A sum of squares for an Ising model with transverse fields on some sites on a pentagon

Each site has a spin ½ with Pauli matrices X, Y, Z, and a string is a product of these. Enclose the lowest eigenvalue E₀ of
  (a) H = 3Z₁Z₂ + 3Z₁Z₅ + 3Z₂Z₃ + 3Z₃Z₄ + 3Z₄Z₅ − 2X₁ − X₅
  (b) H = Z₁Z₂ + Z₁Z₅ + Z₂Z₃ + Z₃Z₄ + Z₄Z₅ − 2X₂ − X₃ − 3X₅
  (c) H = Z₁Z₂ + Z₁Z₅ + Z₂Z₃ + Z₃Z₄ + Z₄Z₅ − 2X₂ − 2X₄ − 2X₅

Bounds are rounded outwards (lower ones down, upper ones up). Unless stated otherwise, percentages come from the rounded numbers as printed.

(a) Giving each term its own lowest eigenvalue, E₀ ≥ −18. The aim is to write the energy as a constant plus squares A†A, whose means cannot be negative. In A†A, two strings with real coefficients leave a cross term only if they commute, and a relative factor i reverses that. Take
  A₁ = 1 + Z₂Z₃ + Z₃Z₄ + Z₂Z₄
    A₁² = 4 + 4Z₂Z₃ + 4Z₃Z₄ + 4Z₂Z₄
  A₂ = 3Z₁Z₅ + 2iY₁Z₂ − 2iZ₁Y₅
    A₂†A₂ = 17 + 12X₁Z₂Z₅ − 12X₅
  A₃ = 11 + 6Z₁Z₂ + 6Z₁Z₅ + 6Z₄Z₅ − 3iY₁Z₂ − 3iY₁Z₅ − 6Z₂Z₄ − Z₂Z₅
    A₃†A₃ = 284 + 120Z₁Z₂ + 120Z₁Z₅ + 144Z₄Z₅ − 144Z₂Z₄ − 4Z₂Z₅ − 72X₁ − 72X₁Z₂Z₅
  A₄ = Z₁Z₂ + X₁ − iY₁Z₂ + Z₂Z₅
    A₄†A₄ = 4 − 2X₁ + 2Z₁Z₅ + 2Z₁Z₂ + 2X₁Z₂Z₅
Let W = 36A₁² + 4A₂†A₂ + A₃†A₃ + 12A₄†A₄, and compare it with the energy term by term:
operator | coefficient in W | in 48H
Z₁Z₂ | 120 + 12·2 = 144 | 144
Z₁Z₅ | 120 + 12·2 = 144 | 144
Z₂Z₃ | 36·4 = 144 | 144
Z₃Z₄ | 36·4 = 144 | 144
Z₄Z₅ | 144 | 144
X₁ | −72 + 12·(−2) = −96 | −96
X₅ | 4·(−12) = −48 | −48
Z₂Z₄ | 36·4 − 144 = 0 | 0
X₁Z₂Z₅ | 4·12 − 72 + 12·2 = 0 | 0
Z₂Z₅ | −4 | 0
1 | 36·4 + 4·17 + 284 + 12·4 = 544 | 0
So 48H = W − 544 + 4Z₂Z₅. As ⟨W⟩ ≥ 0 and no string's mean exceeds 1 in size, E₀ ≥ (−544 − 4)/48 = −137/12 ≥ −11.4167.

For an upper bound, take these blocks side by side (unnormalized, with Z = 1 on ↑):
  7|↑↑⟩ + 4|↑↓⟩ + 6|↓↑⟩ + |↓↓⟩ on sites 1 and 5, with ⟨X₁⟩ = 46/51, ⟨Z₁⟩ = 14/51, ⟨X₅⟩ = ⟨Z₅⟩ = 2/3, ⟨Z₁Z₅⟩ = −1/51
  |↓↑↓⟩ on sites 2, 3 and 4, with ⟨Z₂⟩ = ⟨Z₄⟩ = ⟨Z₂Z₃⟩ = ⟨Z₃Z₄⟩ = −1
A term's mean is the product of its parts' means in the blocks. This gives ⟨H⟩ = 3·(14/51)·(−1) + 3·(−1/51) + 3·(−1) + 3·(−1) + 3·(−1)·(2/3) − 2·(46/51) − 2/3 = −193/17 ≤ −11.3529.

Hence −11.4167 ≤ E₀ ≤ −11.3529, a gap of 0.56% of the trial energy's depth below the spectrum's mean (at 0). Numerically (uncertified) E₀ ≈ −11.3569, so the lower bound has 94% of the slack. Of the unrounded lower bound's slack in the ground state, in shares rounded to add up, the squares in turn hold 0%, 20%, 2%, 37%, and the leftover terms 41%.

(b) Term by term, E₀ ≥ −11. Take
  A₁ = 1 + 2Z₂Z₃ − 2iY₂Z₃ + Z₁Z₃
    A₁†A₁ = 10 + 4Z₂Z₃ + 2Z₁Z₃ − 8X₂ + 4Z₁Z₂
  A₂ = 2 + 3Z₃Z₄ − 2iY₃Z₄ − Z₁Z₄
    A₂†A₂ = 18 + 12Z₃Z₄ − 4Z₁Z₄ − 12X₃ − 6Z₁Z₃
  A₃ = 3 + Z₁Z₅ + Z₄Z₅ − 3X₅
    A₃² = 20 + 6Z₁Z₅ + 6Z₄Z₅ − 18X₅ + 2Z₁Z₄
Let W = 3A₁†A₁ + A₂†A₂ + 2A₃²:
operator | in W | in 12H
Z₁Z₂ | 3·4 = 12 | 12
Z₁Z₅ | 2·6 = 12 | 12
Z₂Z₃ | 3·4 = 12 | 12
Z₃Z₄ | 12 | 12
Z₄Z₅ | 2·6 = 12 | 12
X₂ | 3·(−8) = −24 | −24
X₃ | −12 | −12
X₅ | 2·(−18) = −36 | −36
Z₁Z₃ | 3·2 − 6 = 0 | 0
Z₁Z₄ | −4 + 2·2 = 0 | 0
1 | 3·10 + 18 + 2·20 = 88 | 0
So 12H = W − 88. As ⟨W⟩ ≥ 0, E₀ ≥ −22/3 ≥ −7.3334.

For an upper bound, take these blocks side by side:
  2|↓↑⟩ + |↓↓⟩ on sites 1 and 5, with ⟨Z₁⟩ = −1, ⟨X₅⟩ = 4/5, ⟨Z₅⟩ = 3/5, ⟨Z₁Z₅⟩ = −3/5
  3|↑↑↓⟩ + 2|↑↓↓⟩ + 3|↓↑↓⟩ + |↓↓↓⟩ on sites 2, 3 and 4, with ⟨X₂⟩ = 22/23, ⟨Z₂⟩ = 3/23, ⟨X₃⟩ = 18/23, ⟨Z₄⟩ = −1, ⟨Z₂Z₃⟩ = −3/23, ⟨Z₃Z₄⟩ = −13/23
This gives ⟨H⟩ = (−1)·(3/23) − 3/5 − 3/23 − 13/23 + (−1)·(3/5) − 2·(22/23) − 18/23 − 3·(4/5) = −819/115 ≤ −7.1217.

Hence −7.3334 ≤ E₀ ≤ −7.1217, a gap of 3.0% of the trial energy's depth below the spectrum's mean (at 0). Numerically E₀ ≈ −7.1336, so the lower bound has 94% of the slack. The squares hold 27%, 42%, 31%.

(c) Term by term, E₀ ≥ −11. H is unchanged by the site permutation (1 3)(4 5). Average the ground state over the group that this generates, and write ≃ between operators that then have equal means. Then H ≃ 2Z₁Z₂ + 2Z₁Z₅ + Z₄Z₅ − 2X₂ − 4X₄. Take
  A₁ = 8 + 4Z₃Z₄ + 2Z₄Z₅ − 7X₄ − Z₁Z₄
    A₁² = 134 + 64Z₃Z₄ + 32Z₄Z₅ − 112X₄ − 16Z₁Z₄ + 16Z₃Z₅ − 8Z₁Z₃ − 4Z₁Z₅ ≃ 134 + 60Z₁Z₅ + 32Z₄Z₅ − 112X₄ − 8Z₁Z₃
  A₂ = 1 + 3Z₁Z₂ − 2iZ₁Y₂ + Z₁Z₃
    A₂†A₂ = 15 + 6Z₁Z₂ + 2Z₁Z₃ − 12X₂ + 6Z₂Z₃ ≃ 15 + 12Z₁Z₂ + 2Z₁Z₃ − 12X₂
Let W = A₁² + 5A₂†A₂:
operator | in W | in 30H
Z₁Z₂ | 5·12 = 60 | 60
Z₁Z₅ | 60 | 60
Z₄Z₅ | 32 | 30
X₂ | 5·(−12) = −60 | −60
X₄ | −112 | −120
Z₁Z₃ | −8 + 5·2 = 2 | 0
1 | 134 + 5·15 = 209 | 0
So 30H ≃ W − 209 − 2Z₄Z₅ − 8X₄ − 2Z₁Z₃. Thus E₀ ≥ (−209 − 2 − 8 − 2)/30 = −221/30 ≥ −7.3667.

For an upper bound, take these blocks side by side:
  2|↑↑⟩ + 5|↑↓⟩ on sites 1 and 2, with ⟨Z₁⟩ = 1, ⟨X₂⟩ = 20/29, ⟨Z₂⟩ = ⟨Z₁Z₂⟩ = −21/29
  2|↑↑↑⟩ + 4|↑↑↓⟩ + 4|↑↓↑⟩ + 5|↑↓↓⟩ on sites 3, 4 and 5, with ⟨Z₃⟩ = 1, ⟨X₄⟩ = ⟨X₅⟩ = 56/61, ⟨Z₅⟩ = ⟨Z₃Z₄⟩ = −21/61, ⟨Z₄Z₅⟩ = −3/61
This gives ⟨H⟩ = −21/29 − 21/61 − 21/29 − 21/61 − 3/61 − 2·(20/29) − 2·(56/61) − 2·(56/61) ≤ −7.2374.

Hence −7.3667 ≤ E₀ ≤ −7.2374, a gap of 1.8% of the trial energy's depth below the spectrum's mean (at 0). Numerically E₀ ≈ −7.2470, so the lower bound has 93% of the slack. The squares hold 20%, 4%, and the leftover terms 76%.